Temple and Lehmann bounds for an ion with a frozen exponential core in the s wave

In the continuum in three dimensions, H = −½∇² + V(r) in atomic units, with V(r) = −3/r − 2(1/r + 1)e^(−2r). Bound the lowest level E with ℓ = 0, using N-term polynomials in r times r e^(−5r) or in r² times r e^(−7r²) as reduced radial functions. Errors are relative to the binding energy.

Bounds are rounded outwards (lower ones down, upper ones up), and Temple's parameter ρ is rounded down. Errors and the gap come from the printed numbers; errors marked "under" are worst cases, rounded up.

Temple's bound, E ≥ ⟨H⟩ − σ²/(ρ − ⟨H⟩) with σ² = ⟨H²⟩ − ⟨H⟩², follows from (H − E)(H − ρ) ≥ 0. It needs a ρ above ⟨H⟩ and no higher than the rest of this sector's spectrum. Interval arithmetic shows V ≥ −5/r. That Coulomb potential, a constant plus ½[−b/r] with b = 10, adds ½[−b²/(2n + 2)²] to that constant for n nodes. It therefore has its second level at ½[−(10/4)²] ≈ −3.125, so take ρ = −3.125. For reference, node counting gives −10.6026458 < E < −10.6026457. The tables give the N-term Ritz upper bound, that state's variance and Temple bound, and Lehmann's lower bound. Brackets give errors from the middle of the node count's interval.

For u = r e^(−5r), Hu/u = 2/r − 12.5 − 2e^(−2r)/r − 2e^(−2r). ⟨1/r⟩ = 5, ⟨e^(−2r)/r⟩ = 125/36 ≈ 3.47222222 and ⟨e^(−2r)⟩ = 125/216 ≈ 0.578703704, so ⟨H⟩ ≈ −10.60185185. The square is 4/r² − 50/r + 156.25 − 8e^(−2r)/r² + 42e^(−2r)/r + 50e^(−2r) + 4e^(−4r)/r² + 8e^(−4r)/r + 4e^(−4r), so ⟨H²⟩ ≈ 200.0000000 − 250.0000000 + 156.2500000 − 333.3333333 + 145.8333333 + 28.9351852 + 142.8571429 + 20.4081633 + 1.4577259 ≈ 112.4082173 and σ² ≈ 0.008955. Temple subtracts 0.008955/7.477 ≈ 0.001198.
With u normalized and ru added, the matrices of 1, H and H² are S ≈ [[1, 0.3], [0.3, 0.12]], H ≈ [[−10.6019, −3.19676], [−3.19676, −0.785802]] and G ≈ [[112.408, 33.837], [33.837, 28.0158]]. From the unrounded entries, Ritz's equation is λ² + 4.66563786λ − 62.9436133 ≈ 0. Lehmann's bound, the best Temple bound in the span, is the root below ρ of det(G − ρH − λ(H − ρS)), here λ² − 57.0281842λ − 717.091589 ≈ 0.
N | Ritz | its σ² | its Temple bound | Lehmann
1 | −10.60185 (0.0075%) | 0.00895 | −10.60305 (0.0038%) | −10.60305 (0.0038%)
2 | −10.60238 (0.0025%) | 0.0206 | −10.6052 (0.024%) | −10.60298 (0.0032%)
3 | −10.6026442 (0.000015%) | 0.000523 | −10.602715 (0.00065%) | −10.602658 (0.00012%)
4 | −10.60264546 (under 4×10⁻⁶%) | 0.0001014 | −10.602660 (0.00013%) | −10.6026476 (0.000017%)
At N = 4, the Ritz state's innermost 1% of probability carries 87% of σ², and its outermost 1% carries 1%. The node count's ρ = −1.8 would take Lehmann's bound to −10.60264664 (8.4×10⁻⁶%).

For u = r e^(−7r²), Hu/u = −3/r + 21 − 98r² − 2e^(−2r)/r − 2e^(−2r). ⟨1/r⟩ = 2√14/√π ≈ 4.222008, ⟨r²⟩ = 3/28 ≈ 0.1071429, ⟨e^(−2r)/r⟩ ≈ 2.706628 and ⟨e^(−2r)⟩ ≈ 0.5643594, so ⟨H⟩ ≈ −8.70800. The square is 9/r² − 126/r + 441 + 588r − 4116r² + 9604r⁴ + 12e^(−2r)/r² − 72e^(−2r)/r − 84e^(−2r) + 392r e^(−2r) + 392r²e^(−2r) + 4e^(−4r)/r² + 8e^(−4r)/r + 4e^(−4r), so ⟨H²⟩ ≈ 252.00 − 531.97 + 441.00 + 177.32 − 441.00 + 183.75 + 254.58 − 194.88 − 47.41 + 59.98 + 19.42 + 67.02 + 14.63 + 1.35 ≈ 255.8 and σ² ≈ 180.0. Temple subtracts 180.0/5.583 ≈ 32.24.
Adding r²u gives S ≈ [[1, 0.107143], [0.107143, 0.0191327]], H ≈ [[−8.708, −0.934829], [−0.934829, −0.0336412]] and G ≈ [[255.802, 14.5564], [14.5564, 2.99534]]. From the unrounded entries, Ritz's equation is λ² − 0.00941643λ − 75.9117 ≈ 0. Lehmann's is λ² + 7.51663λ − 1038.15 ≈ 0.
N | Ritz | its σ² | its Temple bound | Lehmann
1 | −8.7 (18%) | 180 | −41.0 (287%) | −41.0 (287%)
2 | −8.708 (18%) | 179.6 | −40.9 (286%) | −36.2 (241%)
3 | −9.76 (7.9%) | 171 | −35.6 (236%) | −27.0 (155%)
4 | −9.81 (7.5%) | 179 | −36.6 (245%) | −26.1 (146%)
6 | −10.12 (4.6%) | 179 | −35.8 (238%) | −23.0 (117%)
8 | −10.26 (3.2%) | 177 | −35.1 (231%) | −21.5 (103%)
At N = 8 (2.3 s), the Ritz state's innermost 1% of probability carries 82% of σ², and its outermost 1% carries 1%.

With ρ = −3.125, the tables give at best −10.6026476 ≤ E ≤ −10.60264546, a gap of 0.000020%.